Kambe's coupling scheme for a Heisenberg magnet on a trigonal bipyramid

Site i has spin sᵢ and spin vector Sᵢ (ħ = 1). Find the lowest eigenvalue E₀, and the fields h at which the magnetization jumps when −hΣᵢ Sᵢᶻ is added, for
  (a) H = 4S₁·S₂ + 4S₁·S₃ + S₁·S₄ + S₁·S₅ + 2S₂·S₃ + S₂·S₄ + S₂·S₅ + S₃·S₄ + S₃·S₅, with spin 1/2 on sites 1, 2 and 3; 5/2 on sites 4 and 5
  (b) H = −2S₁·S₂ − 2S₁·S₃ + 2S₁·S₄ + 2S₁·S₅ + S₂·S₃ + 2S₂·S₄ + 2S₂·S₅ + 2S₃·S₄ + 2S₃·S₅, with all spins 1/2
  (c) H = 4S₁·S₂ + 4S₁·S₃ + S₁·S₄ + S₁·S₅ − 2S₂·S₃ + S₂·S₄ + S₂·S₅ + S₃·S₄ + S₃·S₅, with all spins 3/2
  (d) H = S₁·S₂ + S₁·S₃ + 2S₁·S₄ + 2S₁·S₅ + S₂·S₃ + 2S₂·S₄ + 2S₂·S₅ + 2S₃·S₄ + 2S₃·S₅, with all spins 1/2

(a) Let A = S₂ + S₃, B = S₁ + A, C = S₄ + S₅, S = B + C. Then
  H = 2S₂·S₃ + 4S₁·A + B·C = −A² + (3/2)B² − (1/2)C² + (1/2)S² − 3.
These squares commute, a group of spin p has the square p(p + 1), and only the triangle rule ties their spins. For each spin of each group, keep the least sum of the terms within it, with the spins of its two parts that reach it:
  For A, spin 0 gives 0; 1 gives −2
  For B, spin 1/2 from (1/2, 1) gives −2 + 9/8 = −7/8; 3/2 from (1/2, 1) gives −2 + 45/8 = 29/8
  For C, spin 0 gives 0; 1 gives −1; 2 gives −3; 3 gives −6; 4 gives −10; 5 gives −15
  For S, spin 1/2 from (1/2, 1) gives −7/8 − 1 + 3/8 = −3/2; 3/2 from (1/2, 2) gives −7/8 − 3 + 15/8 = −2; 5/2 from (1/2, 3) gives −7/8 − 6 + 35/8 = −5/2; 7/2 from (3/2, 5) gives 29/8 − 15 + 63/8 = −7/2; 9/2 from (1/2, 5) gives −7/8 − 15 + 99/8 = −7/2; 11/2 from (1/2, 5) gives −7/8 − 15 + 143/8 = 2; 13/2 from (3/2, 5) gives 29/8 − 15 + 195/8 = 13

So E₀ = −7/2 − 3 = −13/2, at total spin 7/2 or 9/2. Minimizing each square separately would give −37/2, 185% too low. The slopes of the lower convex hull of the last line are the fields: the magnetization jumps to 11/2 at h = 11/2 and to 13/2 at h = 11.

(b) With the same groups,
  H = S₂·S₃ − 2S₁·A + 2B·C = (3/2)A² − 2B² − C² + S².
The least partial sums are
  For A, spin 0 gives 0; 1 gives 3
  For B, spin 1/2 from (1/2, 0) gives −3/2; 3/2 from (1/2, 1) gives 3 − 15/2 = −9/2
  For C, spin 0 gives 0; 1 gives −2
  For S, spin 1/2 from (3/2, 1) gives −9/2 − 2 + 3/4 = −23/4; 3/2 from (3/2, 1) gives −9/2 − 2 + 15/4 = −11/4; 5/2 from (3/2, 1) gives −9/2 − 2 + 35/4 = 9/4

So E₀ = −23/4, at total spin 1/2. Minimizing each square separately would give −35/4, 52% too low. The magnetization jumps to 3/2 at h = 3 and to 5/2 at h = 5.

(c) With the same groups,
  H = −2S₂·S₃ + 4S₁·A + B·C = −3A² + (3/2)B² − (1/2)C² + (1/2)S².
The least partial sums are
  For A, spin 0 gives 0; 1 gives −6; 2 gives −18; 3 gives −36
  For B, spin 1/2 from (3/2, 2) gives −18 + 9/8 = −135/8; 3/2 from (3/2, 3) gives −36 + 45/8 = −243/8; 5/2 from (3/2, 3) gives −36 + 105/8 = −183/8; 7/2 from (3/2, 3) gives −36 + 189/8 = −99/8; 9/2 from (3/2, 3) gives −36 + 297/8 = 9/8
  For C, spin 0 gives 0; 1 gives −1; 2 gives −3; 3 gives −6
  For S, spin 1/2 from (3/2, 2) gives −243/8 − 3 + 3/8 = −33; 3/2 from (3/2, 3) gives −243/8 − 6 + 15/8 = −69/2; 5/2 from (3/2, 3) gives −243/8 − 6 + 35/8 = −32; 7/2 from (3/2, 3) gives −243/8 − 6 + 63/8 = −57/2; 9/2 from (3/2, 3) gives −243/8 − 6 + 99/8 = −24; 11/2 from (5/2, 3) gives −183/8 − 6 + 143/8 = −11; 13/2 from (7/2, 3) gives −99/8 − 6 + 195/8 = 6; 15/2 from (9/2, 3) gives 9/8 − 6 + 255/8 = 27

So E₀ = −69/2, at total spin 3/2. Minimizing each square separately would give −81/2, 17% too low. The magnetization jumps to 5/2 at h = 5/2, to 7/2 at h = 7/2, to 9/2 at h = 9/2, to 11/2 at h = 13, to 13/2 at h = 17 and to 15/2 at h = 21.

(d) With the same groups,
  H = S₂·S₃ + S₁·A + 2B·C = −(1/2)B² − C² + S² − 9/8.
The least partial sums are
  For A, spin 0 gives 0; 1 gives 0
  For B, spin 1/2 from (1/2, 0) gives −3/8; 3/2 from (1/2, 1) gives −15/8
  For C, spin 0 gives 0; 1 gives −2
  For S, spin 1/2 from (3/2, 1) gives −15/8 − 2 + 3/4 = −25/8; 3/2 from (3/2, 1) gives −15/8 − 2 + 15/4 = −1/8; 5/2 from (3/2, 1) gives −15/8 − 2 + 35/4 = 39/8

So E₀ = −25/8 − 9/8 = −17/4, at total spin 1/2. Every square is at its own optimum. The magnetization jumps to 3/2 at h = 3 and to 5/2 at h = 5.